Two-electron density-matrix bounds for doublet RhS, (15e, 10o)

The bond length is set to 2.08 Å. H is the Coulomb Hamiltonian of 15 electrons in the 10 natural orbitals of a ²B₁ CASSCF/def2-TZVP (core potential on Rh) solution, with 9 inner orbitals (5 a₁, 2 b₁, 2 b₂) kept full. This finite model is defined by its integrals in double precision, and its lower bounds say nothing about the continuum.

Orbitals (C2v labels; main atomic weights):
1 (a₁): S 3sσ
2 (a₁): σ*; Rh 4d 44%, S 3p 30%
3 (a₁): σ; S 3p 52%, Rh 4d 46%
4 (b₁): π; S 3p 75%, Rh 4d 24%
5 (a₂), 6 (a₁): Rh 4dδ
7 (b₂): π; S 3p 50%, Rh 4d 49%
8 (b₁): π*; Rh 4d 75%, S 3p 24%
9 (b₂): π*; Rh 4d 50%, S 3p 49%
10 (a₁): σ*; Rh 5s 62%, S 3p 12%, non-valence 18%

The determinant Φ with occupations |2222222100⟩ and unpaired spins up lies at −507.1754 hartree. E is H's lowest doublet eigenvalue, in millihartree (mEh) from there, and −E will be called the correlation energy. How closely does each positivity condition bound E, and what does it forbid?

Energy bounds are rounded outwards (lower ones down, upper ones up). The gaps and percentages that follow come from the printed numbers, and are rounded down where marked ≥.

⟨H⟩ is linear in the one- and two-electron density matrices (the moments), so its minimum under conditions that every state obeys is a lower bound, here certified in interval arithmetic. The minimizing moments are called the optimum. With annihilators a, occupations n = a†a and their total N, ⟨B†B⟩ ≥ 0 for any linear combination B of monomials aa (D), a†a† (Q) or a†a (G). For aaa (T1) or a†aa (T2), the three-electron terms cancel in ⟨B†B + BB†⟩ ≥ 0. T2′ is ⟨B†B + CC†⟩ ≥ 0, where C is of type a†aa and B adds single annihilators to it. The moments are averaged over the doublet (Ψ's below, too), and obey the sum rules ⟨S²⟩ = 3/4 and ⟨X(N − 15)⟩ = 0 for X = 1 or a†a. So the 15 electrons form 63/2 singlet and 147/2 triplet pairs, and the 5 holes 4 and 6. The 755 distinct moments fill blocks of these sizes.
operators | A₁ | A₂ | B₁ | B₂
D, Q, spin 0 | 22 | 9 | 12 | 12
D, Q, spin 1 | 12 | 9 | 12 | 12
G, spin 0 | 34 | 18 | 24 | 24
G, spin 1 | 34 | 18 | 24 | 24
T1, spin 1/2 | 93 | 73 | 82 | 82
T1, spin 3/2 | 24 | 32 | 32 | 32
T2, spin 1/2 | 284 | 220 | 248 | 248
T2, spin 3/2 | 117 | 105 | 114 | 114

H couples Φ by V = 154 mEh to a function with occupations |2222220120⟩ that lies Δ = 308 above it, so those two alone reach about Δ/2 − √(V² + Δ²/4) = −64. Full CI (820 ²B₁ functions) gives a state Ψ with the leading weights |2222222100⟩ 0.797, |2222220120⟩ 0.073, |2221221210⟩ 0.029, |2222112210⟩ 0.027, |2222221110⟩ 0.019, |2212221111⟩ 0.011 and occupations 1.998, 1.989, 1.973, 1.954, 1.953, 1.952, 1.768, 1.084, 0.290, 0.040. Another doublet lies only about 10 mEh higher, so an optimum may resemble a mixture of states more than Ψ. Ψ proves E ≤ −115.43 and is numerically exact, so a lower bound's gap to that is its own slack. Among cheaper upper bounds, CISD (99 functions) gives −101.7, CISDT (368 functions) gives −110.2 and CISDTQ (700 functions) gives −114.78, with excitations counted by orbital occupations.

In the ladder, Pauli caps each spin orbital at one electron. An eigenvalue is the least value of a condition's mean square over B with coefficients of norm 1, and the last column has those below −10⁻⁵ of the next two conditions, at each optimum.
conditions | E ≥ | gap | gap over −E | seconds | eigenvalues
D | −16472 | 16356.57 | 14170% | 0.4 | Q −6.5, G −49
D+Pauli | −13012 | 12896.57 | 11173% | 0.4 | Q −1.0, G −12
DQ | −627 | 511.57 | 443% | 0.5 | G −0.95, T1 −0.32
DG | −240.5 | 125.07 | 108% | 0.8 | Q −0.49, T1 −0.47
DQG | −136.5 | 21.07 | 18% | 1.1 | T1 −0.058, T2 −0.090
DQG+T1 | −135.26 | 19.83 | 17% | 2.2 | T2 −0.040, T2′ −0.041
DQG+T2 | −124.07 | 8.64 | 7.5% | 12 | T1 −0.00002, T2′ −0.011
DQG+T1+T2 | −124.07 | 8.64 | 7.5% | 14 | T2′ −0.011
DQG+T1+T2′ | −118.80 | 3.37 | 2.9% | 17 | –

D alone lets orbital 1 [S 3sσ] hold 6.88 electrons, and Pauli closes 21% of the D gap.

The D+Pauli optimum violates Q, for example on orbital 5 [Rh 4dδ]. For B = a†₅↑a†₅↓, B†B = (1−n₅↑)(1−n₅↓) = 1 − n₅↑ − n₅↓ + n₅↑n₅↓ has the mean 0.003 in Ψ, but −1.000 in that optimum. In all, Q closes 96% of the D+Pauli gap. Imposing this inequality alone gains next to nothing.

The DQ optimum violates G, for example on orbitals 9 [π*] and 10 [σ*]. For B = a†₉↑a₁₀↑, B†B = (1−n₉↑)n₁₀↑ = n₁₀↑ − n₉↑n₁₀↑ has the mean 0.014 in Ψ, but −0.167 in that optimum. In all, G closes 96% of the DQ gap. Imposing this inequality alone gains next to nothing. All of G on these 2 orbitals gives E ≥ −623, or 0.8% of the gain from G.

Q closes 83% of the DG gap. Its eigenvalue −0.49 at that optimum belongs to B = 0.49 a†₅↑a†₅↓ + 0.49 a†₆↑a†₆↓ + 0.42 a†₂↑a†₂↓ + 0.38 a†₈↑a†₈↓ + 0.29 a†₉↑a†₉↓ + …

The DQG optimum violates T1, for example on orbitals 7 [π] and 8, 9 [π*]. Take B₁ = a₈↓a₈↑a₇↑ and B₂ = a₉↓a₉↑a₇↑ (braces are anticommutators).
rounded mean of | Ψ | DQG
{B₁†, B₁} = n₇↑n₈↑n₈↓ + (1−n₇↑)(1−n₈↑)(1−n₈↓) = 1 − n₇↑ − n₈↑ − n₈↓ + n₇↑n₈↑ + n₇↑n₈↓ + n₈↑n₈↓ | 0.058 | 0.123
{B₂†, B₂} = n₇↑n₉↑n₉↓ + (1−n₇↑)(1−n₉↑)(1−n₉↓) | 0.015 | −0.006
{B₁†, B₂} = [n₇↑ + (1−n₇↑)]a†₈↑a†₈↓a₉↓a₉↑ = a†₈↑a†₈↓a₉↓a₉↑ | 0.000 | −0.086
The last column's −0.006 for B₂ is already impossible, and the cross term makes it worse. For B = B₁ + 2B₂, ⟨B†B + BB†⟩ = 0.123 − 4×0.006 − 4×0.086 = −0.245, against 0.118 in Ψ. In all, T1 closes 5.9% of the DQG gap. Imposing this 2×2 block alone gives E ≥ −136.3, or 16% of the gain from T1. All of T1 on these 3 orbitals gives E ≥ −136.3, or 16% of that gain.

The DQG optimum violates T2, for example on orbitals 9 [π*] and 10 [σ*]. For B = a†₁₀↓a₁₀↑a₉↑, {B†, B} = n₉↑n₁₀↑(1−n₁₀↓) + (1−n₉↑)(1−n₁₀↑)n₁₀↓ = n₁₀↓ + n₉↑n₁₀↑ − n₉↑n₁₀↓ − n₁₀↑n₁₀↓ has the mean 0.009 in Ψ, but −0.006 in that optimum. In all, T2 closes 59% of the DQG gap. Imposing this inequality alone gains next to nothing. All of T2 on these 2 orbitals gains next to nothing.

The DQG+T1 optimum violates T2, for example on orbitals 3 [σ], 8 [π*] and 10 [σ*]. Take B₁ = a†₃↓a₈↑a₃↑ and B₂ = a†₁₀↓a₁₀↑a₈↑.
rounded mean of | Ψ | DQG+T1
{B₁†, B₁} = n₃↑(1−n₃↓)n₈↑ + (1−n₃↑)n₃↓(1−n₈↑) = n₃↓ − n₃↑n₃↓ + n₃↑n₈↑ − n₃↓n₈↑ | 0.010 | 0.016
{B₂†, B₂} = n₈↑n₁₀↑(1−n₁₀↓) + (1−n₈↑)(1−n₁₀↑)n₁₀↓ | 0.010 | −0.001
{B₁†, B₂} = −[n₈↑ + (1−n₈↑)]a†₃↑a†₁₀↓a₁₀↑a₃↓ = −a†₃↑a†₁₀↓a₁₀↑a₃↓ | 0.008 | 0.009
The last column's −0.001 for B₂ is already impossible, and the cross term makes it worse. For B = B₁ − 2B₂, ⟨B†B + BB†⟩ = 0.016 − 4×0.001 − 4×0.009 = −0.024, against 0.018 in Ψ. In all, T2 closes 56% of the DQG+T1 gap. Imposing this 2×2 block alone gives E ≥ −134.99, or 2.4% of the gain from T2. All of T2 on these 3 orbitals gives E ≥ −134.90, or 3.2% of that gain.

T2′ closes 61% of the DQG+T1+T2 gap. Its eigenvalue −0.011 at that optimum belongs to B = 0.76 a₇↑ + 0.23 a†₇↓a₉↓a₉↑ − 0.18 n₄↑a₉↑ − 0.14 a†₄↓a₉↑a₈↓ + 0.13 n₅↓a₉↑ + …

The optima's moments, here and above, are uncertified. In this selection, n with no arrow counts both spins, and S is an orbital's spin.
rounded mean of | Ψ | DQG+T1+T2′ | DQG+T1 | DQG | DQ
n₁ | 1.998 | 1.998 | 1.996 | 1.997 | 1.982
n₂ | 1.989 | 1.972 | 1.915 | 1.910 | 1.748
n₃ | 1.973 | 1.968 | 1.956 | 1.954 | 1.554
n₄ | 1.954 | 1.924 | 1.886 | 1.892 | 1.576
n₅ | 1.953 | 1.940 | 1.890 | 1.886 | 1.530
n₆ | 1.952 | 1.936 | 1.885 | 1.878 | 1.795
n₇ | 1.768 | 1.772 | 1.792 | 1.790 | 1.539
n₈ | 1.084 | 1.064 | 1.061 | 1.074 | 1.602
n₉ | 0.290 | 0.381 | 0.553 | 0.555 | 0.988
n₁₀ | 0.040 | 0.046 | 0.065 | 0.064 | 0.687
a†₉↑a†₉↓a₇↓a₇↑ | −0.246 | −0.225 | −0.208 | −0.202 | −0.052
a†₁₀↑a†₁₀↓a₂↓a₂↑ | −0.063 | −0.067 | −0.106 | −0.121 | −0.057
a†₁₀↑a†₁₀↓a₃↓a₃↑ | −0.055 | −0.056 | −0.081 | −0.081 | −0.290
S₇·S₉ | −0.021 | −0.012 | −0.004 | −0.001 | −0.001
S₆·S₉ | −0.015 | −0.014 | −0.025 | −0.028 | 0.053

So −118.80 ≤ E ≤ −115.43. CISD provably holds at least 101.7/136.5 ≥ 74.5% of the correlation energy by DQG, and 101.7/118.80 ≥ 85.6% by DQG+T1+T2′.